CH₃ torsion in 3-acetylfuran: the A–E splitting

The CH₃ group of 3-acetylfuran (SMILES CC(=O)c1ccoc1), with the dihedral O–C–C–C(also bonded to H and O) near 0°, turns about its C–C bond. In cm⁻¹, on 2π-periodic functions,

H = −5.31 d²/dφ² + V, V = 428(1 − cos 3φ)/2 − 3(1 − cos 6φ)/2.

V was fitted to MP2/def2-TZVP energies along a relaxed scan, and F = 5.31 comes from the reduced moment of inertia; the rounded numbers define H.

H mixes the waves exp(imφ) only within a class of m modulo 3. Let E_A and E_E be the lowest levels for m ≡ 0 and m ≡ 1, and bound δ = E_E − E_A. All claims are about this model, not about experiment.

Bounds, including derived ones, are rounded outwards (lower ones down, upper ones up). Widths, ratios and the difference of two Ritz values come from the printed numbers.

With c = cos 3φ, V = 211 − 214c + 3c² ≥ 0. The positive function exp(bc) has local energy Hψ/ψ = V + 47.79(bc − b²(1 − c²)). At b = 1.35 that is 123.9027 − 149.4835c + 90.09727c², least at c = 0.830, so by Barta's inequality both levels are at least 61.89.

In plane waves the diagonal is 5.31m² + 212.5, and m is coupled to m ± 3 by −107 and to m ± 6 by 0.75. For E_E keep the 5 waves m = −5, −2, 1, 4, 7, whose diagonal entries are 345.25, 233.74, 217.81, 297.46, 472.69. The lowest eigenvector of this block is about (0.226, 0.588, 0.681, 0.361, 0.095), and gives E_E ≤ 69.07.

Since V ≥ 0 and E_E ≤ 69.1, on the omitted waves H − E_E is at least the diagonal matrix 5.31m² − 69.1, which is 270.74 at m = −8, 461.9 at m = 10, 573.41 at m = −11 and 828.29 at m = 13, and larger beyond. Eliminating them (a Schur complement) therefore takes at most Σₘ H_am H_mb/(5.31m² − 69.1) from the block, as a matrix in a and b. The corners lose 107²/270.74 + 0.75²/573.41 = 42.289 at m = −5 and 107²/461.9 + 0.75²/828.29 = 24.787 at m = 7; the off-diagonal entries beside them lose −0.296 and −0.174, and the diagonal loses 0.00208 at m = −2 and 0.00122 at m = 4. With 66.39 subtracted from its diagonal, the lowered block has the positive pivots 236.6, 119.2, 55.99, 29.14, 0.29. So E_E ≥ 66.39.

Keeping more waves of least |m| in each class gives:

waves | E_A | E_E | δ | width/final δ | time
1 | ≤ 212.5 | ≤ 217.9 | no bound | – | 1 ms
3 | [30, 84] | [−60, 87] | [−144, 57] | 28000 | 10 ms
5 | [67.02, 68.54] | [66.39, 69.07] | [−2.2, 2.1] | 600 | 20 ms
7 | [67.590, 67.617] | [67.588, 67.647] | [−0.029, 0.057] | 12 | 30 ms
9 | [67.59664, 67.59686] | [67.60368, 67.60428] | [0.00682, 0.00764] | 0.12 | 70 ms
11 | [67.59667875, 67.59667951] | [67.6037920, 67.6037947] | [0.0071124, 0.0071160] | 0.00051 | 60 ms
13 | [67.596678842, 67.596678845] | [67.603792367, 67.603792374] | [0.007113522, 0.007113532] | 1.4×10⁻⁶ | 90 ms

With 1 wave the omitted floor, 47.79 at |m| = 3, is not above the rounded upper bound 212.5, so E_A has no Schur bound. Barta's bound misses E_A by 5.7, or 800 times δ, and the Schur bound overtakes it with 5 waves. The two levels' brackets separate with 9 waves. The difference of two Ritz values is no bound: with 7 waves it is 0.030. For 3-acetylfuran the splitting is 213.25 to 213.26 MHz, 0.00134 of the free rotor's value 5.31 cm⁻¹.

Changing one thing at a time:

change | waves | E_A | δ | lower end/0.007113522
CD₃ (F = 2.7) | 17 | [48.824, 48.825] | [5.087×10⁻⁵, 5.088×10⁻⁵] | 0.00715
CT₃ (F = 1.83) | 19 | [40.414, 40.415] | [1.290×10⁻⁶, 1.291×10⁻⁶] | 0.000181
cos 6φ term dropped | 13 | [68.373, 68.374] | [0.00691755, 0.00691758] | 0.972
coefficient 428 lowered to 360 | 11 | [61.598, 61.599] | [0.01671, 0.01672] | 2.35
coefficient 428 raised to 490 | 13 | [72.652, 72.653] | [0.003424, 0.003425] | 0.481

Without the term in cos 6φ H is Mathieu's operator with q = 428/47.79 ≈ 8.95585. The deep-well formula 286.74·√(2/π)·q^(3/4)·exp(−4√q) gives 0.007495, which is 1.08 times the certified 0.00691755.

Gaps and ratios use the printed bounds unless stated. Intermediate decimals and uncertified values are each rounded from full precision. The final splitting is the row with 13 waves.